Li₃H⁹⁺ as an even chain: a lower bound from the local energy of a combination of Slater functions

An electron moves around these fixed nuclei, with positions (x, y, z) in bohr:
  1: charge 1 at (0, 0, −1.98)
  2: charge 3 at (0, 0, −0.98)
  3: charge 3 at (0, 0, 0.02)
  4: charge 3 at (0, 0, 1.02)
E is the ground-state energy. In atomic units, without the constant repulsion between the nuclei, H = −∇²/2 + V, where V is the sum over the nuclei of −(charge)/(distance from the nucleus). Write Δ for ∇².
A variational calculation with many Gaussians gives E ≈ −11.314 (computed). The task is to prove a lower bound without a basis set.

Terms that are alike share a coefficient, and are written as sums:
  Σ is over all the nuclei
  Σ_A is over nucleus 1
  Σ_B is over nucleus 2
  Σ_C is over nucleus 3
  Σ_D is over nucleus 4
  Σ_K is over the pair (1, 2), 1.0 apart
  Σ_L is over the pair (2, 3), 1.0 apart
  Σ_M is over the pair (3, 4), 1.0 apart
Inside a sum, a is the electron's distance from the first nucleus and b from the second. So |∇a| = 1 and Δa = 2/a, and c = ∇a·∇b is the cosine of the angle between the directions to the two nuclei. Also r² = x² + y² + z².

For a positive function P, which may have cusps but no kink across a surface, the local energy of φ = P is
  W = Hφ/φ = V − ΔP/(2P).
For any state ψ, integration by parts gives ⟨ψ|H − W|ψ⟩ = ∫|∇ψ − ψ∇φ/φ|²/2 ≥ 0, so E ≥ inf W (Barta's inequality). If P is a linear combination of fixed functions, W ≥ a given bound is one linear constraint on the coefficients for each point, so the best bound comes from linear programs, and needs no integrals. Only a few constraints are active. Adding a multiple of f to P changes W at the rate ((V − W)f − Δf/2)/P. The sum of these rates, weighted by the active constraints' Lagrange multipliers, is the rate at which the best bound starts to change, so it gives the coefficient's sign. The exception is an f that outgrows P far away, as a negative coefficient would then make P negative. Limits are for ε → 0⁺. Where W diverges, the constraint is that its leading coefficient is not negative, and the rates are those of that coefficient. The rates use the printed coefficients. Multipliers and optimized values are only computed. The multipliers add up to 1, apart from those where W diverges, and negligible ones are left out. “Proved” means that P > 0 and W ≥ the bound were verified for all configurations by interval arithmetic on boxes, with 1/r as a coordinate far away, and with each pole bounded through its coefficient. Proved bounds are rounded down, and the gaps and their percentages come from the bounds and E as printed.

Far away, W tends to −k²/2 if P falls off as exp(−kr), so the bound can only approach E if k ≤ √(−2E) ≈ 4.76. Start with equal orbitals on all the nuclei, P = Σ(exp(−4.5a)). At a nucleus, W has a pole with coefficient 4.5/P minus the charge. For one nucleus of each kind:
  nucleus 1: P ≈ 1.011, coefficient 3.451
  nucleus 2: P ≈ 1.022, coefficient 1.403
  nucleus 3: P ≈ 1.022, coefficient 1.403
  nucleus 4: P ≈ 1.011, coefficient 1.451
No pole is negative, and E ≥ −15.9 is proved, which leaves a gap of 4.6 to the computed E. W is lowest at (0, 0, −0.47), 0.49 from nucleus 3, which is constraint (1).

Each new term comes from a scan of simple ones, with exponents and constants sized from the variational calculation. Every candidate in turn is added, with all the coefficients roughly optimized, and is set aside if that fails or makes them very large. One of the rest is picked by how close its bound comes to the computed E, with a penalty for a long formula. The other candidates shown are sampled afterwards, favouring those that gain, but leaving out any that beat it or nearly tie. Pairs of the candidates shown are tried too, though some may be skipped. A pair is kept only if it looks clearly better than those tried that include the term picked and have no tiny coefficient. The search also tries dropping a term that it added earlier. These tries are reported only when they are adopted.

Round 1. About 120 candidates are tried for a term βf, including these:
  f = Σ_B(exp(−4.5a)/(1 + a)), Δf = Σ_B((−9/(a(1 + a)) + 20.25/(1 + a) − 2/(a(1 + a)²) + 9/(1 + a)² + 2/(1 + a)³) exp(−4.5a)).
  f = Σ_K(exp(−4.5a)/(0.5 + b)), Δf = Σ_K((−9/(a(0.5 + b)) + 20.25/(0.5 + b) − 2/(b(0.5 + b)²) + 9c/(0.5 + b)² + 2/(0.5 + b)³) exp(−4.5a)).
  f = Σ_B(exp(−4.5a)/(0.5 + a)), Δf = Σ_B((−9/(a(0.5 + a)) + 20.25/(0.5 + a) − 2/(a(0.5 + a)²) + 9/(0.5 + a)² + 2/(0.5 + a)³) exp(−4.5a)).
  f = Σ_C(a² exp(−4.5a)), Δf = Σ_C((6 − 27a + 20.25a²) exp(−4.5a)). It outgrows P far away, so β ≥ 0.
  f = Σ_M(ab exp(−2.25a − 2.25b)), Δf = Σ_M((2a/b + 2b/a − 4.5a(2 + c) − 4.5b(2 + c) + 2c + 10.125ab(1 + c)) exp(−2.25a − 2.25b)). It outgrows P far away, so β ≥ 0.
  f = z² exp(−6√(0.2 + r²)), Δf = (2 + 36r²z²/(0.2 + r²) + 6r²z²/((0.2 + r²)√(0.2 + r²)) − 42z²/√(0.2 + r²)) exp(−6√(0.2 + r²)).
With all the coefficients optimized again:
  f | rate at (1) | best β | bound
  Σ_B(exp(−4.5a)/(1 + a)) | −0.70 | −0.57 | −15.6
  Σ_K(exp(−4.5a)/(0.5 + b)) | −0.049 | no gain (meaning under about 1% of what is left to gain)
  Σ_B(exp(−4.5a)/(0.5 + a)) | −1.7 | −0.20 | −15.6
  Σ_C(a² exp(−4.5a)) | 0.76 | 3.4 | −14.1
  Σ_M(ab exp(−2.25a − 2.25b)) | 0.13 | 8.8 | −15.1
  z² exp(−6√(0.2 + r²)) | 0.36 | 4.5 | −14.4
Keep Σ_C(a² exp(−4.5a)), so that P = Σ(exp(−4.5a)) + β Σ_C(a² exp(−4.5a)).
With β = 3.4, E ≥ −14.2 is proved, which leaves a gap of 2.9.
At the optimum, the active constraints are:
  (1) (0, 0, −0.54), 0.44 from nucleus 2: multiplier 0.57
  (2) (0, 0, −0.23), 0.25 from nucleus 3: multiplier 0.43

Round 2. About 120 candidates are tried for a term γf, including these:
  f = Σ_K(exp(−0.9a − 3.6b)), Δf = Σ_K((−1.8/a − 7.2/b + 0.81(17 + 8c)) exp(−0.9a − 3.6b)).
  f = Σ_L(exp(−3.6a − 0.9b)), Δf = Σ_L((−7.2/a − 1.8/b + 0.81(17 + 8c)) exp(−3.6a − 0.9b)).
  f = Σ_C(a exp(−4.5a)), Δf = Σ_C((2/a − 18 + 20.25a) exp(−4.5a)).
  f = Σ_K(ab exp(−2.25a − 2.25b)), Δf = Σ_K((2a/b + 2b/a − 4.5a(2 + c) − 4.5b(2 + c) + 2c + 10.125ab(1 + c)) exp(−2.25a − 2.25b)).
  f = z² exp(−4.5√(0.5 + r²))/(0.5 + r²), Δf = (2/(0.5 + r²) − 31.5z²/((0.5 + r²)√(0.5 + r²)) − 14z²/(0.5 + r²)² + 20.25r²z²/(0.5 + r²)² + 22.5r²z²/((0.5 + r²)²√(0.5 + r²)) + 8r²z²/(0.5 + r²)³) exp(−4.5√(0.5 + r²)).
  f = Σ_L(exp(−7.5a − 7.5b)), Δf = Σ_L((−15/a − 15/b + 112.5(1 + c)) exp(−7.5a − 7.5b)).
  f = Σ_C(exp(−4.5a)/(0.5 + a)), Δf = Σ_C((−9/(a(0.5 + a)) + 20.25/(0.5 + a) − 2/(a(0.5 + a)²) + 9/(0.5 + a)² + 2/(0.5 + a)³) exp(−4.5a)).
With all the coefficients optimized again:
  f | rates at (1), (2) | weighted sum | best γ | bound
  Σ_K(exp(−0.9a − 3.6b)) | −0.37, −0.31 | −0.34 | −0.28 | −14.01
  Σ_L(exp(−3.6a − 0.9b)) | 2.2, −0.015 | 1.2 | 0.51 | −13.95
  Σ_C(a exp(−4.5a)) | 0.31, 0.94 | 0.58 | 0.68 | −13.94
  Σ_K(ab exp(−2.25a − 2.25b)) | 0.060, −0.055 | 0.011 | no gain
  z² exp(−4.5√(0.5 + r²))/(0.5 + r²) | 0.27, 0.054 | 0.18 | 5.1 | −13.30
  Σ_L(exp(−7.5a − 7.5b)) | 0.054, 0.045 | 0.050 | 5.9 | −13.88
  Σ_C(exp(−4.5a)/(0.5 + a)) | −1.5, 0.56 | −0.61 | −0.14 | −14.04
Keep z² exp(−4.5√(0.5 + r²))/(0.5 + r²), so that P = Σ(exp(−4.5a)) + β Σ_C(a² exp(−4.5a)) + γz² exp(−4.5√(0.5 + r²))/(0.5 + r²).
With γ = 5 and β = 2, E ≥ −13.32 is proved, which leaves a gap of 2.0.
At the optimum, the active constraints are:
  (1) (0.29, 0, −0.05), 0.30 from nucleus 3: multiplier 0.55
  (2) (0, 0, −0.59), 0.39 from nucleus 2: multiplier 0.45

Round 3. So far k = 4.5. Try other values in P = Σ(exp(−ka)) + β Σ_C(a² exp(−ka)) + γz² exp(−k√(0.5 + r²))/(0.5 + r²), optimizing the coefficients for each:
  k = 3.4: −12.81
  k = 3.8: −12.89
  k = 4.1: −13.07
  k = 4.4: −13.24
  k = 4.5: −13.30
  k = 4.7: −13.43
Keep k = 3.4, so that P = Σ(exp(−3.4a)) + β Σ_C(a² exp(−3.4a)) + γz² exp(−3.4√(0.5 + r²))/(0.5 + r²).
With γ = 3 and β = 0, E ≥ −12.82 is proved, which leaves a gap of 1.5.

Round 4. About 120 candidates are tried for a term δf, including these:
  f = Σ_L(exp(−3.4b)/(1 + a)), Δf = Σ_L((−6.8/(b(1 + a)) + 11.56/(1 + a) − 2/(a(1 + a)²) + 6.8c/(1 + a)² + 2/(1 + a)³) exp(−3.4b)).
  f = Σ_K(ab exp(−3a − 3b)), Δf = Σ_K((2a/b + 2b/a − 6a(2 + c) − 6b(2 + c) + 2c + 18ab(1 + c)) exp(−3a − 3b)).
  f = Σ_K((a² − b²) exp(−6a)), Δf = Σ_K((−36a + 12b²/a + 36a² − 36b² + 24bc) exp(−6a)).
  f = Σ_L((a − b)² exp(−1.7a − 1.7b)), Δf = Σ_L((4(a − b)/a − 3.4(a − b)²/a − 4(a − b)/b − 3.4(a − b)²/b + 4(1 − c) + 5.78(1 + c)(a − b)²) exp(−1.7a − 1.7b)).
With all the coefficients optimized again:
  f | best δ | bound
  Σ_L(exp(−3.4b)/(1 + a)) | 0.64 | −12.44
  Σ_K(ab exp(−3a − 3b)) | −7.1 | −12.72
  Σ_K((a² − b²) exp(−6a)) | no gain
  Σ_L((a − b)² exp(−1.7a − 1.7b)) | −0.38 | −12.76
Keep Σ_L(exp(−3.4b)/(1 + a)), so that P = Σ(exp(−3.4a)) + β Σ_C(a² exp(−3.4a)) + γz² exp(−3.4√(0.5 + r²))/(0.5 + r²) + δ Σ_L(exp(−3.4b)/(1 + a)).
With δ = 0.6, γ = 3 and β = 0, E ≥ −12.47 is proved, which leaves a gap of 1.2.

Round 5. The term Σ_C(a² exp(−3.4a)) now adds little, as the others alone can reach −12.44.
Drop it, so that P = Σ(exp(−3.4a)) + γz² exp(−3.4√(0.5 + r²))/(0.5 + r²) + δ Σ_L(exp(−3.4b)/(1 + a)).
With δ = 0.6 and γ = 3, E ≥ −12.47 is proved, which leaves a gap of 1.2.
At the optimum, the active constraints are:
  (1) (0, 0, −0.7), 0.28 from nucleus 2: multiplier 0.75
  (2) (0.38, 0, 0.01), 0.38 from nucleus 3: multiplier 0.25

Round 6. About 120 candidates are tried for a term βf, including these:
  f = Σ_K(exp(−1.7a − 3.4b)), Δf = Σ_K((−3.4/a − 6.8/b + 2.89(5 + 4c)) exp(−1.7a − 3.4b)).
  f = Σ_M((a − b) exp(−3.4a)), Δf = Σ_M((2/a − 2/b − 13.6 + 6.8b/a + 11.56a − 11.56b + 6.8c) exp(−3.4a)).
  f = Σ_A(a exp(−3.4a)), Δf = Σ_A((2/a − 13.6 + 11.56a) exp(−3.4a)). It outgrows P far away, so β ≥ 0.
  f = Σ_A(exp(−3.4a)), Δf = Σ_A((11.56 − 6.8/a) exp(−3.4a)).
  f = Σ_D(exp(−3.4a)), Δf = Σ_D((11.56 − 6.8/a) exp(−3.4a)).
  f = exp(−3.4√(0.5 + r²)), Δf = (11.56r²/(0.5 + r²) + 3.4r²/((0.5 + r²)√(0.5 + r²)) − 10.2/√(0.5 + r²)) exp(−3.4√(0.5 + r²)).
  f = exp(−3.4√(0.2 + r²)), Δf = (11.56r²/(0.2 + r²) + 3.4r²/((0.2 + r²)√(0.2 + r²)) − 10.2/√(0.2 + r²)) exp(−3.4√(0.2 + r²)).
With all the coefficients optimized again:
  f | rates at (1), (2) | weighted sum | best β | bound
  Σ_K(exp(−1.7a − 3.4b)) | −0.34, −0.022 | −0.26 | −0.30 | −12.39
  Σ_M((a − b) exp(−3.4a)) | 0.78, −0.46 | 0.47 | 0.33 | −12.31
  Σ_A(a exp(−3.4a)) | −0.17, −0.022 | −0.13 | no gain
  Σ_A(exp(−3.4a)) | −0.18, −0.014 | −0.14 | −0.98 | −12.37
  Σ_D(exp(−3.4a)) | −0.044, −0.26 | −0.098 | −0.28 | −12.42
  exp(−3.4√(0.5 + r²)) | −0.21, 0.48 | −0.038 | no gain
  exp(−3.4√(0.2 + r²)) | −0.447, 1.15 | −0.048 | no gain
Keep Σ_M((a − b) exp(−3.4a)), so that P = Σ(exp(−3.4a)) + γz² exp(−3.4√(0.5 + r²))/(0.5 + r²) + δ Σ_L(exp(−3.4b)/(1 + a)) + β Σ_M((a − b) exp(−3.4a)).
With β = 0.3, δ = 1.2 and γ = 2.9, E ≥ −12.33 is proved, which leaves a gap of 1.0.
At the optimum, the active constraints are:
  (1) (0, 0, −0.72), 0.26 from nucleus 2: multiplier 0.82
  (2) (0.31, 0, −0.04), 0.32 from nucleus 3: multiplier 0.18
  (3) (ε, 0, 0.02), on nucleus 3: the coefficient of 1/ε in W, multiplier 0.48

Round 7. About 120 candidates are tried for a term ηf, including these:
  f = Σ_K((b − a) exp(−3.4b)), Δf = Σ_K((−2/a + 2/b − 13.6 + 6.8a/b − 11.56a + 11.56b + 6.8c) exp(−3.4b)).
  f = z² exp(−3.4√(0.2 + r²))/(0.2 + r²), Δf = (2/(0.2 + r²) − 23.8z²/((0.2 + r²)√(0.2 + r²)) − 14z²/(0.2 + r²)² + 11.56r²z²/(0.2 + r²)² + 17r²z²/((0.2 + r²)²√(0.2 + r²)) + 8r²z²/(0.2 + r²)³) exp(−3.4√(0.2 + r²)).
  f = Σ_K(exp(−3.4a)/(1 + b)), Δf = Σ_K((−6.8/(a(1 + b)) + 11.56/(1 + b) − 2/(b(1 + b)²) + 6.8c/(1 + b)² + 2/(1 + b)³) exp(−3.4a)).
  f = z² exp(−6√(0.5 + r²)), Δf = (2 + 36r²z²/(0.5 + r²) + 6r²z²/((0.5 + r²)√(0.5 + r²)) − 42z²/√(0.5 + r²)) exp(−6√(0.5 + r²)).
With all the coefficients optimized again:
  f | rates at (1), (2), (3) | weighted sum | best η | bound
  Σ_K((b − a) exp(−3.4b)) | −3.1, 0.34, 0.073 | −2.4 | −0.055 | −12.20
  z² exp(−3.4√(0.2 + r²))/(0.2 + r²) | 0.042, −0.95, −0.00096 | −0.14 | −0.35 | −12.28
  Σ_K(exp(−3.4a)/(1 + b)) | −0.16, −0.011, −0.0012 | −0.13 | −1.1 | −12.19
  z² exp(−6√(0.5 + r²)) | 0.0048, −0.018, −0.000013 | 0.00069 | 240 | −12.09
Keep z² exp(−6√(0.5 + r²)), so that P = Σ(exp(−3.4a)) + γz² exp(−3.4√(0.5 + r²))/(0.5 + r²) + δ Σ_L(exp(−3.4b)/(1 + a)) + β Σ_M((a − b) exp(−3.4a)) + ηz² exp(−6√(0.5 + r²)).
With η = 240, β = 0.36, δ = 1.6 and γ = −17, E ≥ −12.12 is proved, which leaves a gap of 0.81.

So far, P = Σ(exp(−3.4a)) − 17z² exp(−3.4√(0.5 + r²))/(0.5 + r²) + 1.6 Σ_L(exp(−3.4b)/(1 + a)) + 0.36 Σ_M((a − b) exp(−3.4a)) + 240z² exp(−6√(0.5 + r²))
gives E ≥ −12.12. The gap is 7.1% of the binding energy, −E.

The search went further. Those steps are left out, as each gained little or was not proved, but they did lead to a better bound. The best one proved is E ≥ −12.05, which leaves a gap of 0.74, and comes from
  P = Σ(exp(−3.4a)) − 17.2z² exp(−3.4√(0.5 + r²))/(0.5 + r²) + 1.4 Σ_L(exp(−3.4b)/(1 + a)) + 0.3 Σ_M((a − b) exp(−3.4a)) + 240z² exp(−6√(0.5 + r²)) − 6 Σ_A(a² exp(−6a)).